A particle in a floor plan of 13 rectangles

· · · · A · ·
· · B · C D ·
· · E F G H I
J K L · M · ·

The columns are 1, 2, 4, 2, 2, 3 and 2 wide, and the rows, from the top, 4, 1, 3 and 4 high. Bound the lowest eigenvalue λ of the continuum −∇² in the lettered region, with ψ = 0 on its walls. Then bound the probabilities of some well-occupied rectangles.

Bounds, including those on probabilities, are rounded outwards (lower ones down, upper ones up). Gaps and the probabilities' ranges come from the printed bounds.

Enlarging the region lowers λ, so the enclosing 16×12 box gives λ ≥ π²(1/256 + 1/144) ≥ 0.1070. Rounding it into a disc of the same area 92 also lowers it (Faber–Krahn), so λ ≥ 2.4048²π/92 ≥ 0.1974. Along a wall-to-wall chord of length ℓ, the kinetic energy is at least π²/ℓ² per unit probability. Summed over the axis-parallel chords through a point, 1/ℓ² is 1/169 + 1/144 = 313/24336 in G; 1/169 + 1/64 = 233/10816 in E; 1/64 + 1/49 = 113/3136 in L; 1/144 + 1/25 = 169/3600 in C; 1/169 + 1/16 = 185/2704 in H; 1/64 + 1/16 = 5/64 in B; and no less in A, D, F, I, J, K and M. So λ ≥ 313π²/24336 ≥ 0.1269.

The inscribed 4×8 rectangle BEL gives λ ≤ 5π²/64 ≤ 0.7711. A better trial state mixes the normalized ground states of three rectangles, each extended by zero: u₁ on BEL (4×8, level 0.7711), u₂ on JKL (7×4, level 0.8183) and u₃ on EFGHI (13×3, level 1.156). Where they overlap, (∫uᵢuⱼ, ∫∇uᵢ·∇uⱼ) is (0.418, 0.149) for u₁u₂; (0.201, 0.0429) for u₁u₃. These are rounded to the safe side, and ψ = 5u₁ + 4u₂ + u₃ has ∫ψ² ≥ 60.73 and ∫|∇ψ|² ≤ 39.9153, so λ ≤ 0.6573.

Hersch's method gives each shared edge its own number p, and adds p∫ψ² over that edge to the energy on one side and −p∫ψ² on the other, which changes nothing in total. Each rectangle then separates into intervals with these Robin coefficients at their ends (∞ at walls), and λ is at least the lowest rectangle's level. The table gives each interval's two coefficients and its ground state, with rounded constants and coordinates measured within the rectangle, and adds up the exact levels, each rounded down.

rectangle | x ends: ground state | y ends: ground state | level ≥
A | (∞, ∞): sin(πx/2) | (−1.4, ∞): sinh(1.40(4−y)) | 2.467 − 1.960 = 0.507
B | (∞, ∞): sin(πx/4) | (−1.04, ∞): sinh(0.348(1−y)) | 0.616 − 0.121 = 0.495
C | (∞, 0.6): sin(1.05x) | (−0.87, 1.4): sinh(0.767(1−y) + 0.62) | 1.093 − 0.588 = 0.505
D | (−0.6, ∞): sinh(0.560(3−x)) | (−0.71, ∞): sin(0.906(1−y)) | −0.314 + 0.821 = 0.507
E | (∞, 0.72): sin(0.610x) | (−0.06, 1.04): sin(0.358(3−y) + 0.33) | 0.371 + 0.127 = 0.498
F | (−0.72, 0.15): cosh(0.767(2−x) + 0.20) | (∞, ∞): sin(πy/3) | −0.588 + 1.096 = 0.508
G | (−0.15, 0.36): sin(0.211(2−x) + 0.53) | (1.4, 0.87): sin(0.677y + 0.45) | 0.044 + 0.457 = 0.501
H | (−0.36, 0.84): sinh(0.313(3−x) + 0.39) | (∞, 0.71): sin(0.772y) | −0.098 + 0.595 = 0.497
I | (−0.84, ∞): sinh(0.765(2−x)) | (∞, ∞): sin(πy/3) | −0.585 + 1.096 = 0.511
J | (∞, −1.04): sinh(0.348x) | (∞, ∞): sin(πy/4) | −0.121 + 0.616 = 0.495
K | (1.04, −0.44): sinh(0.337x + 0.34) | (∞, ∞): sin(πy/4) | −0.114 + 0.616 = 0.502
L | (0.44, ∞): sin(0.559(4−x)) | (∞, 0.06): sin(0.428y) | 0.312 + 0.182 = 0.494
M | (∞, ∞): sin(πx/2) | (∞, −1.4): sinh(1.40y) | 2.467 − 1.960 = 0.507

Hence λ ≥ 0.494, set by L. Subdividing tightens this. Each row below uses the optimal p on its grid for the lower bound, and Rayleigh–Ritz with piecewise biquadratic functions for the upper one. Graded parts grow as 1:3:5:… from both ends.

parts per side | numbers p | functions | lower | upper | gap/upper | time
1 | 13 | 27 | 0.498 | 0.591 | 16% | 7 ms
2 equal | 78 | 157 | 0.527 | 0.581 | 9.3% | 20 ms
4 equal | 364 | 729 | 0.550 | 0.575 | 4.3% | 40 ms
8 equal | 1560 | 3121 | 0.562 | 0.574 | 2.1% | 0.1 s
8 graded | 1560 | 3121 | 0.5667 | 0.5722 | 0.96% | 0.1 s
16 graded | 6448 | 12897 | 0.5704 | 0.5720 | 0.28% | 0.7 s

The certificate's 0.494 closes 79% of the gap between Faber–Krahn's 0.1974 and the upper bound 0.5720.

Add a potential ±v where the ground state has probability P. As a trial state it gives λ(±v) ≤ λ ± vP, so with λ ≤ 0.5720, Hersch's lower bounds on λ(+v) and λ(−v) confine P.

place | v | λ(+v) ≥ | λ(−v) ≥ | proved range of P | best trial state
L | 0.1 | 0.6167 | 0.5134 | 44.7% to 58.6% | 52.1%
E | 0.1 | 0.6001 | 0.5294 | 28.1% to 42.6% | 35.0%
K | 0.2 | 0.5831 | 0.5468 | 5.5% to 12.6% | 8.6%